Ground-state energy of soft matter in 6 dimensions with the flat-topped repulsion exp(−(r/1.16)³)

Identical classical particles lie in 6 dimensions at mean density 1, with the pair energy v(r) = exp(−(r/1.16)³). They may coincide. Bound e₀, the infimum of the energy per particle e over all periodic configurations, with any cell and any number of particles in it.

Bounds are rounded outwards (lower ones down, upper ones up). Unless stated otherwise, gaps come from the printed bounds, and shares of the gap are rounded so that they add up.

Poisson summation gives, for any smooth and rapidly falling radial h,
e = [ĥ(0) − h(0)]/2 + ½ Σ n (v − h)(r) + ½ Σ m ĥ(k),
where n is the mean number of partners at distance r, m ≥ 0 is the Bragg intensity at |k| > 0 (1 for each reciprocal vector of a lattice), and transforms use exp(−2πik·x). The first term is Cohn and Kumar's bound if h ≤ v and ĥ ≥ 0. Numerically v̂(0) = 25.181, and v̂ dips to −0.085 at k = 0.89, so h = v isn't allowed. The E₆* crystal has its first Bragg shell at 1.290, and putting that at the dip would take (1.290/0.89)⁶ = 9.3 particles per site.

The best trial crystal from a wider scan, and four of its rivals, with each pair on a site costing v(0) = 1. Both v and e use the unrounded r, and e covers all shells, with the tail bounded.
crystal | per site | first three r (n) on other sites | v(r) | e, at most
E₆ | 11 | 1.925 (792), 2.722 (2970), 3.333 (7920) | 0.0104, 2.46×10⁻⁶, 5.0×10⁻¹¹ | 9.120
E₆ | 10 | 1.894 (720), 2.679 (2700), 3.281 (7200) | 0.0129, 4.48×10⁻⁶, 1.5×10⁻¹⁰ | 9.134
E₆* | 10 | 1.857 (540), 2.275 (720), 2.937 (4320) | 0.0165, 0.000531, 9.0×10⁻⁸ | 9.144
E₆* | 11 | 1.887 (594), 2.311 (792), 2.984 (4752) | 0.0135, 0.000367, 4.1×10⁻⁸ | 9.154
E₆ | 12 | 1.953 (864), 2.761 (3240), 3.382 (8640) | 0.00848, 1.38×10⁻⁶, 1.7×10⁻¹¹ | 9.168

A certificate of degree 3. With x = 0.5πr² and y = πk²/0.5, the transform takes x, x², x³ times e⁻ˣ to 3 − y, 12 − 8y + y², 60 − 60y + 15y² − y³ times 0.5^(−3) e⁻ʸ. So
h = (0.998 + 0.066x + 0.202x² − 0.0255x³) e⁻ˣ has
ĥ = 0.5^(−3) (2.09 − 0.152y − 0.1805y² + 0.0255y³) e⁻ʸ.
Interval arithmetic proves h ≤ v and ĥ ≥ 0. It's nearly tight at r = 0 (v = 1.000, h = 0.9980), r = 2.09 (v = 0.002883, h = 0.002853) and k = 0.9 (ĥ = 0.00013). With ĥ(0) = 16.720 it gives e₀ ≥ 7.8.

Higher degrees, verified in the same way, with the best of five widths. Gaps are relative to the correlation energy, 3.471, by which the upper bound undercuts the 12.591 of uncorrelated particles. The shells (uncertified) are the first with a weight over 0.001 in the relaxed optimum, the cheapest n, m ≥ 0 that obey Poisson's formula to that degree. No configuration need have them.
degree | x/πr² | r (n) | k (m) | lower bound | gap | seconds (for that width)
3 | 0.5 | 0 (11.2), 2.092 (1633) | 0.902 (122) | 7.90 | 35% | 0.04
7 | 0.5 | 0 (10.1), 1.976 (1006), 3.046 (9464) | 0.887 (90.5), 1.35 (723) | 8.610 | 15% | 0.04
15 | 0.6 | 0 (9.72), 1.953 (917), 2.892 (5226) | 0.886 (85.5), 1.311 (483) | 8.727 | 11% | 0.04
27 | 0.6 | 0 (9.74), 1.953 (916), 2.885 (5025) | 0.886 (85.3), 1.307 (468) | 8.732 | 11% | 0.08
Degree 41 gave no better verified bound. So 8.732 ≤ e₀ ≤ 9.120.

The gap, from unrounded values, shell by shell in the best trial state:
shell | n or m | share of gap
r = 0 | 10 | under 0.1%
r = 1.925 | 792 | 3.3%
r = 2.722 | 2970 | 12.6%
k = 0.849 | 54 | 22.6%
k = 1.039 | 72 | 53.9%
k = 1.342 | 432 | 1.4%
Farther shells supply 6.2%.

The last h also proves e₀ ≥ 9.232ρ − 0.5 at every density ρ. If no two particles are closer than r₀, h ≤ v is only needed beyond it, and degree 41 gives e ≥ 8.783 for r₀ = 0.1, e ≥ 8.925 for r₀ = 0.2 and e ≥ 9.149 for r₀ = 0.3. So no configuration that keeps all particles 0.3 apart can reach e₀.